A three-state model of the O1–B2 π bond order in boroxine, bounded by hand

Boroxine, B₃H₃O₃, is the planar ring O–BH–O–BH–O–BH, numbered 1 to 6 in that order. The ring atoms lie on a circle in the yz plane, with z pointing from its centre to O1 and numbers increasing from +z towards +y, and outside bonds are radial. Its bonds, and their symmetric copies, are O1–B2 = 1.37 and B–H = 1.19 Å. Take the Coulomb Hamiltonian Ĥ of 6 π electrons (36 more are frozen) in 6 orbitals: π₁² π₂² π₃² of Hartree–Fock (RHF) in cc-pVDZ, and the 3 virtual π combinations closest to the STO-3G space. A is the O1–B2 π bond order, ½(u†v + v†u) summed over spin, for their atomic p_x orbitals u and v, averaged over its C₂v images. Atomic orbitals are the valence STO-3G functions, projected on the active orbitals and Löwdin-orthogonalized.

Keep only the RHF determinant Φ and the normalized parts π₃² → π₆² of ĤΦ and π₃ → π₆ of AΦ. In that order, rounding defines a finite model. With rows separated by semicolons, the energy above Φ's, in 0.01 Eh, is
H = [0, 5, 0; 5, 136, 8; 0, 8, 67],
and A = 0.5078 + 0.01B, with
B = [0, 0, 23; 0, −51, 23; 23, 23, −25].
Enclose ⟨B⟩ in the lowest eigenvector ψ of H, whose eigenvalue is E₀. Bounds are rounded outwards.

The bounds on s² and 2sΔ, and the second proof's energy U, are rounded up before they are used. Widths and the percentage come from the printed numbers.

Without its first row and column, H has Gershgorin discs that start at 136 − 8 = 128 and 67 − 8 = 59. By interlacing, its second eigenvalue is at least β = 59. The discs of B give −74 ≤ B ≤ 23. A trial vector with mean energy U and variance σ² is within an angle of ψ whose sine s obeys s² ≤ σ²/(σ² + (β − U)²). If B has mean b and variance Δ² in it, splitting ψ along and across it gives b − 2sΔ − s²(b + 74) ≤ ⟨B⟩ ≤ b + 2sΔ + s²(23 − b).

Φ itself has U = b = 0, σ² = 5² = 25 and Δ² = 23² = 529. So s² ≤ 25/(25 + 59²) ≈ 0.00714, 2sΔ ≤ 3.89, and ⟨B⟩ lies in [−4.5, 4.1].

First-order perturbation theory gives (1, −5/136, 0/67), and 20 times that rounds to v = (20, −1, 0). Then v·v = 401, Hv = (−5, −36, −8) and Bv = (0, 51, 437), so U = −64/401 ≈ −0.15960, σ² = 1385/401 − U² ≈ 3.4284, b = −51/401 ≈ −0.127 and Δ² = 193570/401 − b² ≈ 482.7. So s² ≤ 3.4284/(3.4284 + 59.16²) ≈ 0.000979, 2sΔ ≤ 1.38, and ⟨B⟩ lies in [−1.6, 1.3].

Correcting each entry but the first by its residual over H_ii − U gives (20, −1 + 36.2/136.2, 8/67.2), and 5 times that rounds to v = (100, −4, 1). Then v·v = 10017, Hv = (−20, −36, 35) and Bv = (23, 227, 2183), so U = −1821/10017 ≈ −0.181791, σ² = 2921/10017 − U² ≈ 0.25856, b = 3575/10017 ≈ 0.357 and Δ² = 4817547/10017 − b² ≈ 480.8. So s² ≤ 0.25856/(0.25856 + 59.182²) ≈ 7.39×10⁻⁵, 2sΔ ≤ 0.377, and ⟨B⟩ lies in [−0.03, 0.74].

Correcting each entry but the first by its residual over H_ii − U gives (100, −4 + 36.7/136.2, 1 − 35.2/67.2), and 5 times that rounds to v = (500, −19, 2). Then v·v = 250365, Hv = (−95, −68, −18) and Bv = (46, 1015, 11013), so U = −46244/250365 ≈ −0.1847063, σ² = 13973/250365 − U² ≈ 0.021694, b = 25741/250365 ≈ 0.103 and Δ² = 122318510/250365 − b² ≈ 488.6. So s² ≤ 0.021694/(0.021694 + 59.185²) ≈ 6.20×10⁻⁶, 2sΔ ≤ 0.111, and ⟨B⟩ lies in [−0.01, 0.22].

A second proof needs no gap. If H + λB − L is positive, its mean in ψ gives λ⟨B⟩ ≥ L − E₀ ≥ L − U, with U = −0.1847 from the last v. Each L is just under the lowest eigenvalue of H + λB, found numerically, at the best of 12 round λ of each sign. For λ = 0.005 and L = −0.18443 that matrix is [0.18443, 5, 0.115; 5, 135.92943, 8.115; 0.115, 8.115, 67.05943]. Eliminating from the last row up, exactly but shown rounded, leaves [0.184233, 4.986084; 4.986084, 134.947417], and finally 0.184233 − 4.986084²/134.947417 ≈ 5×10⁻⁶. All pivots are positive, so ⟨B⟩ ≥ (−0.18443 + 0.1847)/0.005 = 0.054.

For λ = −0.005 and L = −0.18568 that matrix is [0.18568, 5, −0.115; 5, 136.44068, 7.885; −0.115, 7.885, 67.31068]. Eliminating from the last row up, exactly but shown rounded, leaves [0.185484, 5.013471; 5.013471, 135.517005], and finally 0.185484 − 5.013471²/135.517005 ≈ 9×10⁻⁶. All pivots are positive, so ⟨B⟩ ≤ (−0.18568 + 0.1847)/(−0.005) = 0.196.

The second proof's interval is 1.6 times narrower than the first proof's best. Together they put ⟨B⟩ in [0.054, 0.196], and this model's ⟨A⟩ in [0.50834, 0.50976]. Diagonalization (uncertified) gives E₀ = −0.18487, a second eigenvalue of 66.1 against β = 59, and ⟨B⟩ = 0.125, of whose size the width is 114%. With all ¹A₁ states of these orbitals, ⟨A⟩ would be 0.515; the bounds cover neither the truncation nor the rounding.